A ladder of bounds on the lowest ¹Σ⁺, ³Σ⁺ and ³Π levels of CH₂⁶⁺ (line with spacings R and 3R/2, R = 1 bohr)

Two electrons move in the continuum around fixed nuclei: H(1), H(2) and C lie on a line in that order, with spacings R and 3R/2, where R = 1. In atomic units Ĥ = h₁ + h₂ + 1/r₁₂, with h = −∇²/2 − 1/r_H(1) − 1/r_H(2) − 6/r_C. Energies omit the nuclear repulsion, 1/1 + 6/1.5 + 6/2.5 = 7.4. The point group is C∞v, of whose rotations about the z axis only multiples of 45° are used to sort the states. In each of the sectors ¹Σ⁺ (totally symmetric), ³Σ⁺ and ³Π (transforming like x), the levels are E₀ ≤ E₁ ≤ …, with each multiplet counted once. Enclose E₀.

Bounds are rounded outwards (lower ones and ρ down, upper ones up). Percentage gaps come from the printed numbers.

The simplest bound unites the centres. With the hydrogen-like g_A = −∇²/2 − 8/r_A, h = (1/8)g_H(1) + (1/8)g_H(2) + (3/4)g_C, so dropping the repulsion and filling each g's shells gives at least −64 for singlets (1s²) and −40 for triplets (1s 2s). The states of h below −1.46 are counted by the eigenvalues above 1 of its Birman–Schwinger kernel. Expanding that in 1950 Sturmians, with a bound on the rest, shows that eigenvalue number 32 is at most 0.981, so there are only 31: 11×σ + 6×π + 3×δ + φ. Gaussian orbitals |i⟩ approximate those, and 3×π + 6×σ + δ more allow for correlation. Bounds on their residuals prove h ≥ Σ eᵢ|i⟩⟨i| − 1.46(1 − P), where P projects on all 45. These are the main ones used below, with their radius about the centre of charge, their mean inverse distance from each kind of centre (which shows where they sit) and their e:

orbital | √⟨r²⟩ | ⟨1/r_H(1)⟩ | ⟨1/r_H(2)⟩ | ⟨1/r_C⟩ | e
1σ | 0.575 | 0.40 | 0.67 | 6.01 | −19.089
2σ | 0.853 | 0.56 | 1.13 | 1.38 | −6.024
1π | 1.00 | 0.40 | 0.64 | 1.51 | −5.523
3σ | 1.30 | 0.33 | 0.50 | 1.53 | −5.327
4σ | 1.5 | 1.09 | 1.39 | 0.79 | −4.111
2π | 1.6 | 0.55 | 0.77 | 0.71 | −3.184
5σ | 1.9 | 0.49 | 0.68 | 0.67 | −2.959
3π | 2.2 | 0.31 | 0.42 | 0.70 | −2.705
4π | 2.4 | 0.57 | 0.56 | 0.50 | −2.101

¹Σ⁺ has 17·18/2 (σ⊗σ) + 9·10/2 (π⊗π) + 4·5/2 (δ⊗δ) + 1·2/2 (φ⊗φ) = 209 configurations. ³Σ⁺ has 17·16/2 (σ⊗σ) + 9·8/2 (π⊗π) + 4·3/2 (δ⊗δ) = 178 configurations. ³Π has 17·9 (σ⊗π) + 9·4 (π⊗δ) + 4·1 (δ⊗φ) = 193 configurations. Without repulsion a configuration has its bare energy, the sum of its e. A state with an electron outside P is only known to lie above −19.089 − 1.46 = −20.549, a ceiling on every bound from these orbitals. Bazley's projection restores part of the repulsion: by Cauchy–Schwarz, 1/r₁₂ is at least the operator that is (Q r₁₂ Q)⁻¹ on a set Q of configurations and 0 elsewhere, so that replacement lowers every level.

Alone in Q, a configuration is lifted by 1/⟨r₁₂⟩, which is less than its true ⟨1/r₁₂⟩, while the others stay at their bare energies. The lowest few are:

sector | configuration | bare | ⟨r₁₂⟩ | bare + 1/⟨r₁₂⟩ | ⟨1/r₁₂⟩
¹Σ⁺ | (1σ)² | −19.089 − 19.089 = −38.178 | 0.3642 | −35.43 | 3.75
¹Σ⁺ | 1σ 2σ | −19.089 − 6.024 = −25.113 | 1.003 | −24.12 | 1.37
¹Σ⁺ | 1σ 3σ | −19.089 − 5.327 = −24.416 | 0.9378 | −23.35 | 1.49
¹Σ⁺ | 1σ 4σ | −19.089 − 4.111 = −23.200 | 1.791 | −22.64 | 0.788
³Σ⁺ | 1σ 2σ | −19.089 − 6.024 = −25.113 | 1.031 | −24.14 | 1.18
³Σ⁺ | 1σ 3σ | −19.089 − 5.327 = −24.416 | 0.9659 | −23.38 | 1.24
³Σ⁺ | 1σ 4σ | −19.089 − 4.111 = −23.200 | 1.801 | −22.64 | 0.718
³Σ⁺ | 1σ 5σ | −19.089 − 2.959 = −22.048 | 1.907 | −21.52 | 0.641
³Π | 1σ 1π | −19.089 − 5.523 = −24.612 | 0.8893 | −23.49 | 1.36
³Π | 1σ 2π | −19.089 − 3.184 = −22.273 | 1.746 | −21.70 | 0.695
³Π | 1σ 3π | −19.089 − 2.705 = −21.794 | 1.890 | −21.26 | 0.673
³Π | 1σ 4π | −19.089 − 2.101 = −21.190 | 2.503 | −20.79 | 0.495

With Q made of all configurations of the lowest orbitals (30 s in all), each sector's first two levels are bounded as follows:

orbitals | size of Q in ¹Σ⁺ | E₀ ≥ | E₁ ≥ | size of Q in ³Σ⁺ | E₀ ≥ | E₁ ≥ | size of Q in ³Π | E₀ ≥ | E₁ ≥
1 | 1 | −35.433 | −25.113 | 0 | −25.113 | −24.416 | 0 | −24.612 | −22.273
2 | 3 | −35.403 | −24.416 | 1 | −24.416 | −24.144 | 0 | −24.612 | −22.273
4 | 4 | −35.397 | −24.416 | 1 | −24.416 | −24.144 | 2 | −23.486 | −22.273
5 | 7 | −35.351 | −24.097 | 3 | −24.142 | −23.368 | 3 | −23.481 | −22.273
8 | 13 | −35.340 | −24.056 | 7 | −24.108 | −23.367 | 8 | −23.466 | −21.794
13 | 22 | −35.335 | −24.047 | 13 | −24.102 | −23.363 | 18 | −23.438 | −21.683
18 | 47 | −35.314 | −24.027 | 34 | −24.086 | −23.330 | 36 | −23.435 | −21.669
31 | 94 | −35.304 | −24.020 | 73 | −24.081 | −23.320 | 87 | −23.423 | −21.658
37 | 155 | −35.209 | −23.980 | 129 | −24.053 | −23.275 | 129 | −23.384 | −21.637
45 | 209 | −34.815 | −23.923 | 178 | −24.026 | −23.237 | 193 | −23.333 | −21.626

For a normalized ψ of K symmetrized correlated Gaussians, λ = ⟨Ĥ⟩ is an upper bound and r = (Ĥ − λ)ψ is the residual. If λ < ρ ≤ E₁, then (Ĥ − E₀)(Ĥ − ρ) ≥ 0, which gives Temple's E₀ ≥ λ − ‖r‖²/(ρ − λ). Even with half its kinetic energy, h is certified to stay above −40. So with T the electrons' kinetic energy and any s > 0, Ĥ + c ≥ (T + s)/2 for c = 80 + s/2. Dividing the product by Ĥ + c discounts the residual's short wavelengths, and gives the weighted bound E₀ ≥ λ − μ(ρ + c)/(ρ − λ) for a certified μ ≥ 2⟨r|(T + s)⁻¹|r⟩. Both norms are rounded up far enough to cover the rounding of λ.

¹Σ⁺ has ρ = −23.923, s = 20 and c = 90:

K | λ | ‖r‖² | μ | Temple's bound | weighted bound | seconds
2 | −33.783 | 632 | 1.63 | −97.9 | −44.707 | 0.07
4 | −34.355 | 434 | 0.431 | −76.0 | −37.085 | 0.1
8 | −34.524 | 146 | 0.0429 | −48.3 | −34.792 | 0.3
16 | −34.5400 | 66.8 | 0.00328 | −40.84 | −34.5605 | 0.6
32 | −34.54123 | 28.2 | 0.000231 | −37.20 | −34.54267 | 1.4
64 | −34.5413124 | 8.77 | 7.21×10⁻⁶ | −35.368 | −34.5413573 | 3.9
128 | −34.54131470 | 5.76 | 1.18×10⁻⁶ | −35.084 | −34.54132205 | 12

In the last row ρ − λ = 10.61831470, so the weighted bound subtracts 1.18×10⁻⁶·66.077/10.61831470 ≤ 0.00000735.

³Σ⁺ has ρ = −23.237, s = 20 and c = 90:

K | λ | ‖r‖² | μ | Temple's bound | weighted bound | seconds
4 | −23.790 | 182 | 0.137 | −353.0 | −40.330 | 0.1
8 | −23.905 | 127 | 0.108 | −214.1 | −34.700 | 0.3
16 | −23.975 | 95.1 | 0.0338 | −152.9 | −27.033 | 0.7
32 | −23.994 | 49.8 | 0.00725 | −89.8 | −24.634 | 1.7
64 | −23.9973 | 18.0 | 0.000626 | −47.7 | −24.0523 | 3.9
128 | −23.99759 | 10.4 | 6.35×10⁻⁵ | −37.7 | −24.00317 | 11
256 | −23.99761 | 5.40 | 1.47×10⁻⁵ | −31.10 | −23.99891 | 37

In the last row ρ − λ = 0.76061, so the weighted bound subtracts 1.47×10⁻⁵·66.763/0.76061 ≤ 0.00130.

³Π has ρ = −21.626, s = 20 and c = 90 (its Gaussians also reach ³Φ, which Bazley's bound puts above −20.549):

K | λ | ‖r‖² | μ | Temple's bound | weighted bound | seconds
2 | −22.533 | 365 | 1.25 | −425.0 | −116.764 | 0.08
4 | −23.103 | 265 | 0.352 | −202.6 | −39.398 | 0.2
8 | −23.271 | 148 | 0.0587 | −113.3 | −25.711 | 0.4
16 | −23.297 | 53.8 | 0.00633 | −55.5 | −23.557 | 1.0
32 | −23.3003 | 20.3 | 0.000831 | −35.5 | −23.3343 | 2.3
64 | −23.30064 | 10.3 | 0.000136 | −29.46 | −23.30620 | 6.1
128 | −23.30068 | 5.73 | 3.12×10⁻⁵ | −26.73 | −23.30196 | 20

In the last row ρ − λ = 1.67468, so the weighted bound subtracts 3.12×10⁻⁵·68.374/1.67468 ≤ 0.00128.

Here are the lower bounds together. In brackets is each one's gap to the best upper bound, relative to the ionization energy (the ion's ground energy, from a separate trial function, less this level's upper bound: −19.067 + 34.541 = 15.474 for ¹Σ⁺, −19.067 + 23.997 = 4.930 for ³Σ⁺, −19.067 + 23.300 = 4.233 for ³Π).

method | ¹Σ⁺ | ³Σ⁺ | ³Π
united centres | −64 (190%) | −40 (325%) | −40 (395%)
bare | −38.178 (24%) | −25.113 (23%) | −24.612 (31%)
Bazley, one configuration | −35.433 (5.8%) | −24.416 (8.5%) | −23.488 (4.4%)
Bazley, 45 orbitals | −34.815 (1.8%) | −24.026 (0.58%) | −23.333 (0.76%)
Temple | −35.084 (3.5%) | −31.10 (144%) | −26.73 (81%)
weighted | −34.54132205 (0.000047%) | −23.99891 (0.026%) | −23.30196 (0.030%)
E₀ ∈ | [−34.54132205, −34.54131470] | [−23.99891, −23.99761] | [−23.30196, −23.30068]

³Σ⁺ − ¹Σ⁺ is in [10.54240470, 10.54371205], and the first row whose bound on ³Σ⁺ proves that order is "bare". ³Π − ¹Σ⁺ is in [11.23935470, 11.24064205], and the first row whose bound on ³Π proves that order is "bare". Adding 7.4 for the centres puts ¹Σ⁺ above −27.142, at least 5.205 above separated ground-state C⁴⁺ + H⁺ + H⁺ (at most −(6 − 5/16)² ≤ −32.347, by a screened 1s² trial function). Adding 7.4 for the centres puts ³Σ⁺ above −16.599, at least 1.901 above separated ground-state C⁵⁺ + H + H⁺ (−18 − 1/2 = −18.5). The lowest triplet is ³Σ⁺, as the same methods give ³Π ≥ −23.30196, ³Δ ≥ −21.302 and at least −20.549 in every other sector. The last trial functions have these means, which are not bounds (Σ runs over the electrons, and equivalent centres are averaged):

state | kinetic energy | r₁₂ | 1/r₁₂ | Σ1/r_H(1) | Σ1/r_H(2) | Σ1/r_C
¹Σ⁺ | 32.401 | 0.395 | 3.438 | 0.801 | 1.336 | 11.374
³Σ⁺ | 20.830 | 1.20 | 1.009 | 1.025 | 1.911 | 7.150
³Π | 21.325 | 1.01 | 1.212 | 0.802 | 1.304 | 7.289